Branching on symmetry in a 2-RDM bound: 6 electrons in 5 orbitals of performic acid with its O1–C bond stretched to 1.65 Å

Performic acid (CH₂O₃, SMILES O=COO, with its heavy atoms numbered from the left), with its O1–C bond stretched from 1.20 to 1.65 Å. Bond lengths in Å: C–O3 1.32; C–H5 1.10. We keep 6 electrons in 5 localized RHF/cc-pVDZ orbitals, and freeze the other 26. Filled in the mean field: 1 = s(O1), 2 = σ(C–H5), 3 = p(O1). Empty: 4 = π*(C–O3), 5 = σ*(C–H5).

H = Σ h_pq E_pq + ½ Σ (pq|rs)(E_pq E_rs − δ_qr E_ps), where E_pq = a_p†a_q + b_p†b_q, and a and b annihilate up and down electrons. Our bounds are for this finite model, defined by these rounded integrals, with h_pq = h_qp, (pq|rs) = (qp|rs) = (rs|pq) and all others zero. All energies are in millihartree.
h11 = −3606, h22 = −2530, h33 = −2901, h44 = −2057, h55 = −1602, h12 = 18, h15 = −25, h25 = −169, h34 = 254
(11|11) = 819, (11|22) = 231, (11|33) = 693, (11|44) = 320, (11|55) = 233, (22|22) = 723, (22|33) = 261, (22|44) = 471, (22|55) = 646, (33|33) = 673, (33|44) = 351, (33|55) = 260, (44|44) = 537, (44|55) = 449, (55|55) = 637
(12|12) = 1, (13|13) = 127, (14|14) = 18, (15|15) = 3, (23|23) = 3, (24|24) = 41, (25|25) = 152, (34|34) = 68, (35|35) = 2, (45|45) = 25
(11|12) = −3, (11|15) = 18, (11|25) = 32, (11|34) = −148, (22|15) = −9, (22|25) = 25, (22|34) = 65, (33|12) = −6, (33|15) = 12, (33|25) = 41, (33|34) = −124, (44|12) = −5, (44|15) = −1, (44|25) = 109, (44|34) = 55, (55|12) = 1, (55|15) = −8, (55|25) = −6, (55|34) = 59
(12|25) = −4, (13|14) = −47, (13|23) = −1, (13|24) = 4, (13|35) = 2, (14|23) = −1, (14|24) = −5, (14|35) = −1, (14|45) = −2, (15|25) = 3, (15|34) = −5, (23|24) = 11, (23|35) = 2, (23|45) = 7, (24|35) = 7, (24|45) = 29, (25|34) = 20, (35|45) = 6

We want a narrow window on the energy E of the lowest singlet. Does symmetry help more than further positivity conditions? The variational 2-RDM (two-electron reduced density matrix) lower bound, or bootstrap, is a semidefinite program. Its unknowns are the one- and two-body moments (expectation values), and it minimizes ⟨H⟩ under conditions that the true state meets. The moments that it finds, the minimizer, need not be those of any state. They can be taken real, and averaged over spin rotations and the changes of orbitals' signs that leave H unchanged. We start with the sum rules ⟨N⟩ = 6, ⟨E_pq N⟩ = 6⟨E_pq⟩ and ⟨S²⟩ = 0, and with ⟨O†O⟩ ≥ 0 for every O that removes two electrons (the P condition), adds two (Q) or moves one (G). Our plan from the start is to branch on a symmetry. In the first step we compare that with some cheap conditions, and then we set a target for the gap. At each later step we try further conditions, going on to larger ones, up to a limit, if none gains much. We shortlist them by their results, and from that list keep the cheapest that meets the target, or else the cheapest that gains at least half as much as the best.

For orbital 1, say, α1 = a1†a1, β1 = b1†b1, α1′ = 1 − α1, n1 = E11, m1 = 2 − n1, S1 is its spin, and z1 and s1 project on zero and single occupation. A configuration lists the number of electrons in each orbital. The upper bound comes from a trial state, here the lowest singlet eigenvector, at −11401.765. Its main configurations, with their weights rounded down, are 22200 98.0%, 20202 0.69%, 22020 0.64%, 22110 0.44%, 21111 0.09%, 20220 0.07%. Numbers are computed in floating point unless they are called proved. Proved bounds are rounded outwards. Unproved energies and gains can be off by 1 in their last digit, as we round them so that they add up. Working uses the printed numbers, an expectation value given without working uses the unrounded moments, and a 0 may be a small number rounded.

Step 1. P, Q and G give −11402.637, which leaves a gap of 0.872. We show a few of the moments, rounded, in units of 10⁻⁵. We mostly pick ones that differ a lot from the trial state's, or that a test below depends on.
moment | meaning | trial state | minimizer
m3 | holes in p(O1) | 1848 | 2135
m2m3 | holes in σ(C–H5) times holes in p(O1) | 138 | 531
m3n4 | holes in p(O1) times electrons in π*(C–O3) | 3153 | 3708
n4n5 | electrons in π*(C–O3) times electrons in σ*(C–H5) | 141 | 543
S3·S5 | spin correlation of p(O1) and σ*(C–H5) | 24 | −44
E43² | a pair from p(O1) to π*(C–O3) | −15972 | −16884
E52² | a pair from σ(C–H5) to σ*(C–H5) | −16750 | −17153
Against the trial state, the minimizer changes the terms of H that move no electrons by +1.52. Among the others, it saves most on moving a pair from p(O1) to π*(C–O3) (−0.62), then a pair from σ(C–H5) to σ*(C–H5) (−0.61), then two electrons from σ(C–H5) and p(O1) to π*(C–O3) and σ*(C–H5) (−0.43).
With K = n4 + n5 electrons excited, ⟨K(K − 1)⟩/⟨K⟩ would be 1 for double excitations alone. It is 0.89 in the trial state and 1.10 in the minimizer, whose excitations come in larger bunches.

To find the numbered tests, we scan thousands of simple inequalities at the minimizer, and pick a few that it breaks, favouring short ones with a large estimated gain.

Erdahl's T2 condition is ⟨O†O + OO†⟩ ≥ 0 for any sum O of products of a creator followed by two annihilators. The three-body terms cancel.
(1) This tests the amplitude for moving two electrons from σ(C–H5) to p(O1) and π*(C–O3) with the T2 operators u = a2†a3a4, v = b4†b2a4 and w = b5†a4b4, writing (u,v) for ⟨u†v + vu†⟩.
(u,u) = ⟨α2′α3α4 + α2α3′α4′⟩ = ⟨α3′ − α2′α3′ + α2′α4 − α3′α4⟩ = 1067 − 124 + 155 − 1067 = 31
(v,v) = ⟨β2α4β4′ + β2′α4′β4⟩ = ⟨α4 − β2′α4 + β2′β4 − α4β4⟩ = 1101 − 173 + 155 − 820 = 263
(w,w) = ⟨α4β4β5′ + α4′β4′β5⟩ = ⟨β5 + α4β4 − α4β5 − β4β5⟩ = 825 + 820 − 145 − 127 = 1373
(u,v) = ⟨a3†b4†b2a2⟩ = 152
(u,w) = ⟨−a3†b5†b4a2⟩ = 234
(v,w) = 0
For O = 6u − 3v − w, (O,O) = 36(31) + 9(263) + 1373 − 36(152) − 12(234) + 6(0) = −3424, which is impossible. The trial state gives 649. Mixing in 3424/4073 ≈ 84% of the trial state would repair it, so alone it can close at most that much of the gap.

Three sets in braces give the orbitals for each of O's three factors. Doublet or quartet limits O to that spin. We can ask that a few orbitals have a positive reduced density matrix, with only the electron numbers and spins that the other orbitals can complete. Its higher moments are new unknowns, shared with any other condition on those orbitals.
A condition's cost is its number of Lagrange multipliers: one for an equation or inequality, and r(r + 1)/2 for each spin block with r rows, which makes 1000 for P, Q and G. Its least eigenvalue is that of its matrix at the current minimizer, in the moments' units, with a row for each distinct product of operators. Its gain is the rise in the bound when we add it and solve again. A density matrix has a row for each allowed state. Higher moments are chosen to make the least eigenvalue as large as possible, even where kept conditions share them.
To search for good orbitals for a type of condition, we estimate the gains of many choices, solve with up to three of the most promising, and list the best. Other candidates may just take the orbitals of a numbered test. In all we solve with 9 conditions, and list 5.
condition | cost | least eigenvalue | gain
(1) alone | 1 | – | 0.357
(1) with any coefficients | 6 | −74 | 0.362
density matrix of {2,4} | 15 | −8.8 | 0.033
quartet T2 on {2,3,4}†{2,4,5}{3,4,5} | 171 | −121 | 0.777
T2 on {2,4}†{2,4}{3,5} | 172 | −127 | 0.556

Now consider symmetry. Every term of H changes the number of electrons in {3,4} by an even amount, so an eigenstate can be taken to have a definite parity there, which is that of the number of singly occupied orbitals.
{3,4} is even in the trial state, which requires −s3 + s4 = 0. The minimizer has ⟨−s3 + s4⟩ = −651 + 562 = −89, which shows that it mixes in the other parity.

We can add the density matrix of such a set with both parities, or branch: solve once with only its even states and once with only its odd ones, and take the lower of the two bounds.
orbitals | both parities | even | odd | gain
{3,4} | −11402.621 | −11402.474 | −10862.453 | 0.163
As planned, we branch on {3,4}, which gains less than the best of the conditions above, even though we put a low cap on their cost. The density matrix with both parities already gives 0.016 of that gain. Adding all of T1 instead, as defined below, would gain 0.853 at a cost of 875. The odd branch is already above the trial state, so only the even one needs more work, and its gap is 0.709. We set a target of 0.1. From now on, a density matrix keeps only the states that can occur in that branch.

Step 2.
moment | meaning | trial state | minimizer
z2 | σ(C–H5) empty | 787 | 813
m2m3 | holes in σ(C–H5) times holes in p(O1) | 138 | 540
m2n5 | holes in σ(C–H5) times electrons in σ*(C–H5) | 2939 | 3167
n4n5 | electrons in π*(C–O3) times electrons in σ*(C–H5) | 141 | 549
E43² | a pair from p(O1) to π*(C–O3) | −15972 | −17011
⟨K(K − 1)⟩/⟨K⟩ is 1.12, against 0.89 in the trial state.

(2) The spin of π*(C–O3) can couple to σ(C–H5) only while that holds one electron, and S2·S4 is −¾ in a singlet and ¼ in a triplet. So S2·S4 ≤ ¼ s2.
⟨¼ s2 − S2·S4⟩ = ¼(53) − 33 = −19.75, which is impossible. The trial state gives 3.5. So alone it can close at most 19.75/23.25 ≈ 85% of the gap.

T1 is like T2, but for products of three annihilators.
(3) This tests the amplitude for moving two electrons from σ(C–H5) and π*(C–O3) to p(O1) and σ*(C–H5) with the T1 operators u = a2b4a5 and v = a3a5b5.
(u,u) = ⟨α2β4α5 + α2′β4′α5′⟩ = ⟨α2′ − α2′β4 − α2′α5 + β4α5⟩ = 840 − 182 − 805 + 149 = 2
(v,v) = ⟨α3α5β5 + α3′α5′β5′⟩ = ⟨α3′ − α3′α5 − α3′β5 + α5β5⟩ = 1056 − 126 − 145 + 775 = 1560
(u,v) = ⟨−a3†b5†b4a2⟩ = 295
For O = 8u − v, (O,O) = 64(2) + 1560 − 16(295) = −3032, which is impossible. The trial state gives 268.

T2′ extends T2 by letting each of its two squares add its own single annihilators, on any of the same orbitals, to O. Braces limit O to some orbitals.
We solve with 17 conditions, and list 10.
condition | cost | least eigenvalue | gain
(2) alone | 1 | – | 0.042
(3) with any coefficients | 3 | −52 | 0.342
density matrix of {2,4} | 15 | −9.9 | 0.042
(2) for every choice of orbitals | 20 | – | 0.042
T2 on {2,4} | 39 | −18 | 0.026
quartet T2 on {2,3,5}†{3,5}{4,5} | 45 | −61 | 0.518
(3) for every choice of orbitals | 120 | – | 0.465
T2′ on {4,5}†{4}{2,3} | 146 | −51 | 0.335
quartet T2 on {2,3,4}†{2,4,5}{3,4,5} | 171 | −120 | 0.630
T2 on {2,3,4,5}†{3}{2,5} | 172 | −165 | 0.496
We keep quartet T2 on {2,3,4}†{2,4,5}{3,4,5}, and the gap falls to 0.079.

That meets the target. Without branching, the same addition and the density matrix of {3,4} with both parities would leave 0.095. For comparison, the even branch would leave 0.019 with all of T1 at a cost of 875, or 0.000 with all of T2′ at a cost of 10455.

For the conditions that we kept, the Lagrange multipliers write H as a constant plus terms with nonnegative expectation values (a sum-of-squares certificate, too long to print). Rounding them and the trial state, checking in exact arithmetic and rounding the result outwards proves that the odd branch is at least −10862.453, and that −11401.844 ≤ E ≤ −11401.764.
Evaluating the certificate in the trial state shows where the remaining gap is, rounded so as to add up: 0.010 in P, 0.014 in Q, 0.037 in G and 0.018 in quartet T2 on {2,3,4}†{2,4,5}{3,4,5}. The other condition has under 0.001.